A particle in a polyomino of 13 squares

· · · A ·
· · B C ·
D E F G H
I J K L ·
· · M · ·

A to M are unit squares. Bound the lowest eigenvalue λ of the continuum −∇² in the lettered region, with ψ = 0 on its walls. Then bound the probabilities of some well-occupied squares.

Bounds, including those on probabilities, are rounded outwards (lower ones down, upper ones up). Gaps and the probabilities' ranges come from the printed bounds.

Enlarging the region lowers λ, so the enclosing 5×5 box gives λ ≥ π²(1/25 + 1/25) ≥ 0.7895. Rounding it into a disc of the same area 13 also lowers it (Faber–Krahn), so λ ≥ 2.4048²π/13 ≥ 1.397. Along a wall-to-wall chord of length ℓ, the kinetic energy is at least π²/ℓ² per unit probability. Summed over the axis-parallel chords through a point, 1/ℓ² is 1/25 + 1/16 = 41/400 in F and G; 1/16 + 1/16 = 1/8 in K and L; 1/25 + 1/4 = 29/100 in D and E; 1/16 + 1/4 = 5/16 in B, C, I and J; 1/25 + 1 = 26/25 in H; 1/16 + 1 = 17/16 in A and M. So λ ≥ 41π²/400 ≥ 1.011.

The inscribed 4×2 rectangle DEFGIJKL gives λ ≤ 5π²/16 ≤ 3.085. A better trial state mixes the normalized ground states of three rectangles, each extended by zero: u₁ on DEFGIJKL (4×2, level 3.085), u₂ on BCFGKL (2×3, level 3.565) and u₃ on BFKM (1×4, level 10.49). Where they overlap, (∫uᵢuⱼ, ∫∇uᵢ·∇uⱼ) is (0.486, 0.834) for u₁u₂; (0.491, 0.607) for u₁u₃; (0.534, 1.65) for u₂u₃. These are rounded to the safe side, and ψ = 10u₁ + 6u₂ + u₃ has ∫ψ² ≥ 211.548 and ∫|∇ψ|² ≤ 579.35, so λ ≤ 2.739.

Hersch's method gives each shared edge its own number p, and adds p∫ψ² over that edge to the energy on one side and −p∫ψ² on the other, which changes nothing in total. Each square then separates into intervals with these Robin coefficients at their ends (∞ at walls), and λ is at least the lowest square's level. The table gives each interval's two coefficients and its ground state, with rounded constants and coordinates measured within the square, and adds up the exact levels, each rounded down.

square | x ends: ground state | y ends: ground state | level ≥
A | (∞, ∞): sin(πx) | (−2.8, ∞): sinh(2.78(1−y)) | 9.869 − 7.720 = 2.149
B | (∞, 0): sin(πx/2) | (−1.1, ∞): sinh(0.553(1−y)) | 2.467 − 0.307 = 2.160
C | (0, ∞): cos(πx/2) | (−0.9, 2.8): sinh(0.619(1−y) + 0.22) | 2.467 − 0.384 = 2.083
D | (∞, −1.1): sinh(0.553x) | (0, ∞): cos(πy/2) | −0.307 + 2.467 = 2.160
E | (1.1, −0.8): sinh(0.727x + 0.79) | (0.1, ∞): sin(1.63(1−y)) | −0.529 + 2.663 = 2.134
F | (0.8, 0.3): cos(0.981x − 0.68) | (0.3, 1.1): cos(1.07y − 0.27) | 0.962 + 1.148 = 2.110
G | (−0.3, 2.8): sin(0.938(1−x) + 0.32) | (0.5, 0.9): cos(1.11y − 0.42) | 0.879 + 1.225 = 2.104
H | (−2.8, ∞): sinh(2.78(1−x)) | (∞, ∞): sin(πy) | −7.720 + 9.869 = 2.149
I | (∞, −1.1): sinh(0.553x) | (∞, 0): sin(πy/2) | −0.307 + 2.467 = 2.160
J | (1.1, −0.6): sinh(0.371x + 0.35) | (∞, −0.1): sin(1.50y) | −0.138 + 2.263 = 2.125
K | (0.6, 0.7): cos(1.08x − 0.51) | (2.8, −0.3): sin(0.938y + 0.32) | 1.168 + 0.879 = 2.047
L | (−0.7, ∞): sin(0.921(1−x)) | (∞, −0.5): sin(1.17y) | 0.847 + 1.358 = 2.205
M | (∞, ∞): sin(πx) | (∞, −2.8): sinh(2.78y) | 9.869 − 7.720 = 2.149

Hence λ ≥ 2.047, set by K. Subdividing tightens this. Each row below uses the optimal p on its grid for the lower bound, and Rayleigh–Ritz with piecewise biquadratic functions for the upper one. Graded parts grow as 1:3:5:… from both ends.

parts per side | numbers p | functions | lower | upper | gap/upper | time
1 | 16 | 33 | 2.111 | 2.350 | 10% | 5 ms
2 equal | 84 | 169 | 2.183 | 2.323 | 6.0% | 10 ms
4 equal | 376 | 753 | 2.243 | 2.311 | 2.9% | 20 ms
8 equal | 1584 | 3169 | 2.275 | 2.306 | 1.3% | 90 ms
8 graded | 1584 | 3169 | 2.288 | 2.304 | 0.69% | 0.1 s
16 graded | 6496 | 12993 | 2.2984 | 2.3027 | 0.19% | 0.5 s

The certificate's 2.047 closes 72% of the gap between Faber–Krahn's 1.397 and the upper bound 2.3027.

Add a potential ±v where the ground state has probability P. As a trial state it gives λ(±v) ≤ λ ± vP, so with λ ≤ 2.3027, Hersch's lower bounds on λ(+v) and λ(−v) confine P.

place | v | λ(+v) ≥ | λ(−v) ≥ | proved range of P | best trial state
F | 0.5 | 2.4380 | 2.1422 | 27.0% to 32.1% | 29.6%
K | 0.5 | 2.3853 | 2.1951 | 16.5% to 21.6% | 19.0%
G | 0.5 | 2.3696 | 2.2096 | 13.3% to 18.7% | 15.9%
E | 0.5 | 2.3392 | 2.2447 | 7.3% to 11.6% | 9.4%